The monomer–dimer gas on a three-dimensional net with coordination 2, 5 and 6

The infinite net has sites A, B, C and D in each cell (r₁,r₂,r₃). The bonds are A–A(0,0,1), A–B, A–B(1,0,0), A–C, A–C(0,0,−1), B–C(0,−1,0), B–D, B–D(0,0,−1), C–C(0,0,1) and their translates, where a bare letter means cell 0. Dimers cover bonds, no two sharing a site, with activity z = 1. Bound the pressure p = lim (ln Z)/N per site.

Bounds are rounded outwards (lower ones down, upper ones up). Gaps and percentages come from the printed numbers.

By Heilmann–Lieb the matching polynomial's roots are real, with squares x ≤ 4(6 − 1) = 20. So p is the mean of g(x) = ½ ln(1 + x), whose derivatives alternate in sign. By Godsil, ⟨xᵏ⟩ counts closed walks of length 2k on the tree of self-avoiding paths.

From A, the paths of 1, 2, … steps number 6, 26, 92, 340, 1274, and the closed walks of 2, 4, … steps 6, 6² + 2×5 + 4×4 = 62, 6³ + 2×6×26 + 2×5² + 4×4² + 92 = 734, then 9278 and 122048.
From B, the paths of 1, 2, … steps number 5, 16, 70, 266, 970, and the closed walks of 2, 4, … steps 5, 5² + 2×5 + 4 + 2×1 = 41, 5³ + 2×5×16 + 2×5² + 4² + 2×1² + 70 = 423, then 4953 and 62437.
From C, the paths of 1, 2, … steps number 5, 22, 86, 318, 1166, and the closed walks of 2, 4, … steps 5, 5² + 2×5 + 3×4 = 47, 5³ + 2×5×22 + 2×5² + 3×4² + 86 = 529, then 6489 and 83711.
From D, the paths of 1, 2, … steps number 2, 8, 30, 132, 496, and the closed walks of 2, 4, … steps 2, 2² + 2×4 = 12, 2³ + 2×2×8 + 2×4² + 30 = 102, then 1058 and 12372.
With two rings of 3 bonds per cell, the mean first departs from that on the tree of all non-reversing paths at k = 3: 450 − 6×2/4 = 447.

For k = 0, 1, …, the moments mₖ = ⟨xᵏ⟩ begin 1, 9/2, 81/2, 447, 10889/2, 70142, 936408, 25623467/2. The means of (20 − x)xᵏ begin 31/2, 99/2, 363, 6991/2, 38748, 466432.

A Gauss, Radau or Lobatto rule replaces the spectrum by a few weighted nodes with the same moments up to order K, fixing none, one or both ends of x's range as nodes. The others are the roots of a polynomial that is orthogonal under the weight which vanishes at those ends. The rule integrates a Hermite interpolant of g, whose remainder has one sign, so rules with a node at 0 give lower bounds and the others upper bounds.
K = 1: Lobatto gives (31/40) g(0) + (9/40) g(20), so p ≥ 0.342.
   Gauss gives g(9/2), so p ≤ 0.853.
K = 2: Radau gives (1/2) g(0) + (1/2) g(9), so p ≥ 0.575.
   Radau gives (961/1042) g(99/31) + (81/1042) g(20) ≈ 0.6611 + 0.1183, so p ≤ 0.780.
K = 3: Lobatto gives (7/16) g(0) + (81/152) g(22/3) + (9/304) g(20) ≈ 0 + 0.565 + 0.045, so p ≥ 0.610.
   Gauss, from the roots of 27x² − 353x + 495, gives 0.7062 g(1.597) + 0.2938 g(11.48) ≈ 0.337 + 0.371, so p ≤ 0.708.
K = 4: Radau, from the roots of 165x² − 2843x + 9197, gives 0.3355 g(0) + 0.47463 g(4.316) + 0.18982 g(12.91) ≈ 0 + 0.396 + 0.250, so p ≥ 0.646.
   Radau, from the roots of 12705x² − 144847x + 165033, gives 0.6491 g(1.284) + 0.33906 g(10.117) + 0.01182 g(20) ≈ 0.2681 + 0.4083 + 0.0180, so p ≤ 0.695.
K = 5: Lobatto, from the roots of 165033x² − 2596638x + 7388015, gives 0.3106 g(0) + 0.46052 g(3.7290) + 0.2246 g(12.01) + 0.004313 g(20) ≈ 0 + 0.3578 + 0.2881 + 0.0066, so p ≥ 0.652.
   Gauss, from the roots of 55548x³ − 1159143x² + 5737621x − 3703959, gives 0.5186 g(0.7572) + 0.34228 g(6.444) + 0.13916 g(13.67) ≈ 0.146 + 0.344 + 0.187, so p ≤ 0.677.

Gaps are relative to the last row's midpoint, p ≈ 0.666, and some odd K are skipped.
K | p ≥ | p ≤ | gap/p
6 | 0.660 | 0.674 | 2.1%
7 | 0.6618 | 0.6687 | 1.0%
8 | 0.6639 | 0.6678 | 0.59%
10 | 0.6650 | 0.6663 | 0.20%
12 | 0.66539 | 0.66575 | 0.054%
These rules and 12 exact moments took 2 s. The Mayer series begins 9/4 − 81/8 + 149/2 − 10889/16 ≈ −613.9, with growing terms. At K = 8, knowing only x ≤ 40 gives p ≤ 0.6683, and having no ceiling p ≤ 0.6687, which multiply the gap by 1.1 and 1.2.

The covered share of the sites is ρ = ⟨zx/(1 + zx)⟩. Its derivatives in x alternate too, and the rules without the top node are Padé approximants. These are the first few.
ρ ≤ 9z/(2 + 9z) ≤ 0.8182
ρ ≥ 9z/(2 + 18z) = 0.4500
ρ ≤ (243z + 990z²)/(54 + 706z + 990z²) ≤ 0.7046
ρ ≥ (1485z + 12222z²)/(330 + 5686z + 18394z²) ≥ 0.5615
ρ ≤ (499932z + 5932899z² + 7407918z³)/(111096 + 2318286z + 11475242z² + 7407918z³) ≤ 0.6495
K = 12 gives 0.6132 ≤ ρ ≤ 0.6157. The Bethe approximation, which ignores rings, gives p ≈ 0.6669, and that lies 0.17% of p above the upper bound.